Resonant atoms and molecules on the striped square lattice at filling 2

Each site of the infinite striped square lattice (rows of A sites alternate with rows of B sites) holds any number of atoms a and molecules b, with n = n_a + 2n_b. An A site (1/2 of all) has 2 AA bonds and 2 AB bonds, and a B site has 2 AB bonds and 2 BB bonds.
H = −Σ_AA K_ij − ½ Σ_AB K_ij − Σ_BB K_ij + Σ u_i, with K_ij = a_i†a_j + ½b_i†b_j + h.c. and u = 2n(n − 1) − 2n_b − ½(b†a² + h.c.), to which B sites add 2n.
Bound e, the lowest energy per site at mean density ⟨n⟩ = 2.

Bounds and percentage ranges are rounded outwards (lower ends down, upper ends up). Gaps and other percentages come from the printed numbers.

Anderson's bound writes H as a sum of overlapping cluster Hamiltonians h, each at least its lowest level. A chemical potential handles the density: replacing u by v = u − 4.3n shifts e by −8.6. Each h conserves N = Σ n, so small N can be diagonalized (levels at or near the minimum are rounded down, to certified floors). For the tail of large N, h is bounded by a sum of one-site floors, since ±K_ij ≤ n_i + n_j, and b†a² + h.c. ≤ 4n_b + ¼n_a(n_a − 1) gives u ≥ −(31/8)n + (15/8)n² before the shift on B.
An AA bond has h = −K₁₂ + (1/3)(v₁ + v₂). For N = 0…9 the lowest levels are 0, −2.433, −4.32, −5.591, −6.247, −6.2729, −5.666, −4.42, −2.533, −0.002. For whole n the floor is 0.625n² − 3.725n ≥ 2n − 13 on each end, so h ≥ 2N − 26, which is at least −6 from N = 10 on.
An AB bond, from A to B, has h = −½K₁₂ + (1/6)v₁ + (1/6)v₂. For N = 0…9 the lowest levels are 0, −1.077, −1.856, −2.329, −2.492, −2.34, −1.87, −1.081, 0.028, 1.46. For whole n the floor is 0.3125n² − 1.8625n ≥ n − 6.5 on A and 0.3125n² − (367/240)n ≥ n − 307/60 on B, so h ≥ N − 697/60, which is at least −1.6167 from N = 10 on.
A BB bond has h = −K₁₂ + (1/3)(v₁ + v₂). For N = 0…8 the lowest levels are 0, −1.767, −2.987, −3.5908, −3.58, −2.94, −1.666, 0.247, 2.8. For whole n the floor is 0.625n² − (367/120)n ≥ 3n − 44/3 on each end, so h ≥ 3N − 88/3, which is at least −2.3334 from N = 9 on.
So e ≥ 8.6 + 1/2 × (−6.2729) − 2.492 + 1/2 × (−3.5908) ≥ 1.176.

Trial states bound e from above. The best Gutzwiller product of one-site states that was found has probabilities P(0), P(1), … ≈ 0.014, 0.175, 0.442, 0.294, 0.068, 0.007, <0.001, … with |⟨a⟩| = 1.35 and |⟨b⟩| = 0.19 on A, and 0.051, 0.343, 0.431, 0.153, 0.021, 0.001, <0.001, … with |⟨a⟩| = 1.22 and |⟨b⟩| = 0.13 on B. From its unrounded amplitudes, on-site energy 6.937 and hopping −4.984 give e ≤ 1.953. Products of clusters of 2 sites, holding 1/2 of the AA bonds and 1/2 of the BB bonds, give 1.915. Those of 3 sites, holding 2/3 of the AA bonds and 2/3 of the BB bonds, give 1.900.

In the table, a cluster's bonds first have equal weights within a class, each with its share of its ends. Then each u, n and bond gets its own weight. The chemical potential is optimized for every entry. Sectors up to the listed N are certified one by one, on symmetric states, which hold the lowest level by Perron–Frobenius. Gaps from the reweighted bounds to 1.900 are relative to T = 5.00, the size of the hopping energy in the cluster product.
clusters | sites | N ≤ | states in the largest sector | e ≥ (equal) | e ≥ (reweighted) | gap | seconds
bonds | 2, 2, 2 | 18 | 385 | 1.176 | 1.189 | 14% | 0.9
4-rings | 4 | 20 | 47307 | 1.515 | 1.515 | 7.7% | 6

At the optimum the 4-site cluster has N = 8. Thus 1.515 ≤ e ≤ 1.900, and the Gutzwiller bound is too high by 1.0% to 8.8% of T.

With the hopping scaled by s, using reweighted bonds:
s | e ≥ | Gutzwiller e ≤
1/4 | 3.734 | 3.776
1/2 | 3.496 | 3.776
3/4 | 2.488 | 3.134
5/4 | −0.187 | 0.669
3/2 | −1.599 | −0.669
2 | −4.479 | −3.431
As e is concave in s, the true hopping energy at s = 1 is at least (−4.479 − 1.9)/1 = −6.379 and at most (1.9 − 3.496)/0.5 = −3.192.